An off-centre donor in a parabolic wire

The confinement has ω_x = 0.5 and ω_y = 0.5. In effective atomic units and without spin, H = ½p² + 0.125(x − 0.5)² + 0.125y² − 1/r. Enclose E, the second level with even parity under y → −y and even parity under z → −z, in the 3D continuum.

Bounds, including intermediate ones, are rounded outwards (lower ones down, upper ones up). Gaps and percentages come from the printed numbers.

Expanded, H = H₀ − 1/r with H₀ = ½p² + 0.125ρ² − 0.125x + 0.03125, where ρ² = x² + y². Its normal modes have Ω = 0.5 along x; Ω = 0.5 along y, and motion along z is free. So its spectrum in the sector starts at E₀ = 0.5.

Dropping the harmonic terms leaves the Coulomb level n = 2, so E ≥ −1/8. Giving 0.285p² to the attraction puts its level n = 2 at −0.125/0.57. Then H₀ − 0.285p² starts at 0.5·√0.43 ≥ 0.3278. Together, E ≥ 0.1085.

To prove E ≥ ε, show that H − ε has at most one negative eigenvalue. For a share t of the kinetic energy, write H − ε = [t(p² + λ²)/2 − 1/r] + W. The bracket is diagonal in the Sturmians, which are Coulomb functions with the common exponent λ and ⟨1/r⟩ = 1. Its entries are tλn − 1, with n = radial nodes + ℓ + 1, so only the first few are negative. If W ≥ 0, then W ≥ WP(PWP)⁻¹PW for any projector P (Aronszajn), and with P on a few Sturmians that leaves a finite matrix.

Now P takes all Sturmians with n ≤ N. The upper bound is Rayleigh–Ritz's in the same shells, with its own λ, and both are checked in interval arithmetic.
N | functions | λ | t | lower | upper | gap/binding | seconds, given λ
2 | 3 | 1.3 | 0.28 | 0.18 | 0.65 | 2.9 | 0.01
3 | 7 | 1 | 0.33 | 0.244 | 0.57 | 2.0 | 0.02
5 | 22 | 1 | 0.253 | 0.305 | 0.403 | 0.61 | 0.03
7 | 50 | 1.5 | 0.126 | 0.325 | 0.364 | 0.24 | 0.04
10 | 125 | 1.5 | 0.12 | 0.3317 | 0.3462 | 0.090 | 0.06
14 | 308 | 1.5 | 0.117 | 0.3369 | 0.3403 | 0.021 | 0.6
17 | 525 | 2 | 0.071 | 0.3382 | 0.3394 | 0.0075 | 1
The binding energy obeys 0.1606 ≤ E₀ − E ≤ 0.1618, and relative gaps use its lower end. The earlier lower bounds fall short of the best upper one by 289% (free atom) and 144% (shared kinetic energy).

Keeping only the lowest angular momenta, at N = 14 and the same λ, with t searched afresh:
max ℓ | its weight in ψ at N = 17 (uncertified) | lower | upper
0 | 0.2644 | 0.06 | 0.81
1 | 0.0242 | 0.17 | 0.56
2 | 0.4386 | 0.264 | 0.49
3 | 0.0278 | 0.306 | 0.45
4 | 0.1580 | 0.321 | 0.393

The best Ritz function's moments (uncertified) are ⟨1/r⟩ ≈ 0.299, ⟨x²⟩ ≈ 1.25, ⟨y²⟩ ≈ 0.964, ⟨z²⟩ ≈ 22.7 and ⟨x⟩ ≈ 0.507.

Other levels, bounded the same way:
sector | level | lower | upper | level − E ≥ | ≤
even in y, odd in z | 1 | 0.24593 | 0.24608 | −0.09347 | −0.09212
odd in y, even in z | 1 | 0.55332 | 0.55333 | 0.21392 | 0.21513
odd in y, odd in z | 1 | 0.7957 | 0.7970 | 0.4563 | 0.4588
even in y, even in z | 1 | −0.30934 | −0.30931 | −0.64874 | −0.64751

Varying the offset, which leaves E₀ the same:
offset | binding at least | at most
0.05 | 0.1591 | 0.1624
0.3 | 0.1593 | 0.1626
0.5 | 0.1606 | 0.1618
0.65 | 0.1601 | 0.1634